Six quantum particles joined as a network of 7 bonds: bounds from springs

Six distinguishable particles of mass 1 move in the two-dimensional continuum at zero total momentum. They are bonded along 13, 23, 24, 25, 36, 46, 56, and H = Σpᵢ²/2mᵢ + Σ_bonds v(r), with ħ = 1. Bound the ground-state energy E for v = −1/r and v = r³.

Bounds are rounded outwards (lower ones down, upper ones up), and the constants in their formulas in the safe direction. Percentages come from the printed numbers.

If the kinetic energy is at least Σap², with each p conjugate to its bond, then E is at least the sum of the lowest levels e(a) of ap² + v. The naive split divides each particle's 1/2m equally among its bonds. Any springs kr²/2 on the bonds give a split that wastes nothing: if their ground state has ⟨r²⟩ = D on a bond, then a = kD²/2 and p = Σₗ⟨rₗ·r⟩pₗ/⟨r²⟩ (optimized Hall–Post). In the tables D, a and e are rounded down in turn, and sums count each bond of a row. For k = 1 the normal modes' z = ω² solve (z − 2)(z − 3)²(z² − 6z + 4) = 0, and are 0.764, 2, 3, 3, 5.24, so Σω = ΣD ≈ 8.041.
bonds | naive a | D | a
13 | 1/2 + 1/6 = 2/3 | 1.325275 | 0.878176
23, 36 | 1/6 + 1/6 = 1/3 | 1.094335 | 0.598784
24, 25, 46, 56 | 1/6 + 1/4 = 5/12 | 1.131661 | 0.640328

For v = −1/r, scaling gives e(a) = −1/a. The best springs obey k ∝ 1/D^(3/2), solved by iteration (0.05 s) and rounded.
bond | naive e | e at k = 1 | tuned k | D | a | e
13 | −1.5000 | −1.1388 | 0.43 | 1.9614 | 0.8271 | −1.2091
23 (×2) | −3.0000 | −1.6701 | 1 | 1.1161 | 0.6228 | −1.6057
24 (×4) | −2.4000 | −1.5617 | 0.94 | 1.1640 | 0.6368 | −1.5704
Summing over bonds gives E ≥ −17.1000 (naive), −10.7258 (k = 1) and −10.7021 (tuned k). Parabolas α + 0.515 kr²/2 that touch v lie above it, so envelope theory gives Σα + Σω ≤ −8.0233 + 7.4528 × √0.515, and E ≤ −2.6749. A Gaussian with variances sD has ⟨H⟩ ≤ 1.8632/s − 7.9139/√s, so E ≤ −8.4035 at s = 0.222. Write it as exp(−ρ²/4s). Any function of this hyperradius ρ sees at most −0.74528∇² − 23.092/ρ in 10 dimensions, the operator that reproduces those terms, so E ≤ −8.8332. A sum of 50 Gaussians reaches −9.8240 (9.7 s).
Thus −10.7021 ≤ E ≤ −9.8240. Relative to the best upper bound, the three splits fall short by 74%, 9.2% and 8.9%, and the envelope misses by 73%. Tuning the springs closes 3% of the gap left at k = 1.

For v = r³, scaling gives e(a) ≥ 2.18746 a^(3/5). The best springs obey k ∝ √D, solved by iteration (0.05 s) and rounded.
bond | naive e | e at k = 1 | tuned k | D | a | e
13 | 1.715 | 2.023434 | 1 | 1.328826 | 0.882889 | 2.029942
23 (×2) | 1.131 | 1.608059 | 0.92 | 1.136669 | 0.594327 | 1.600867
24 (×4) | 1.293 | 1.674100 | 0.94 | 1.168382 | 0.641604 | 1.676101
Summing over bonds gives E ≥ 9.149 (naive), 11.935952 (k = 1) and 11.936080 (tuned k). Parabolas α + 2.7 kr²/2 that touch v lie below it, so envelope theory gives Σα + Σω ≥ −2.144 + 7.813 × √2.7, and E ≥ 10.694. A Gaussian with variances sD has ⟨H⟩ ≤ 1.9534/s + 33.867 s^(3/2), so E ≤ 11.986 at s = 0.272. Functions of its hyperradius see at most −0.78136∇² + 0.99822 ρ³ in 10 dimensions, so E ≤ 11.970. A sum of 50 Gaussians reaches 11.949 (8.1 s).
Thus 11.936080 ≤ E ≤ 11.949. Relative to the best upper bound, the three splits fall short by 23%, 0.11% and 0.11%, and the envelope misses by 11%. Tuning the springs closes under 1% of the gap left at k = 1.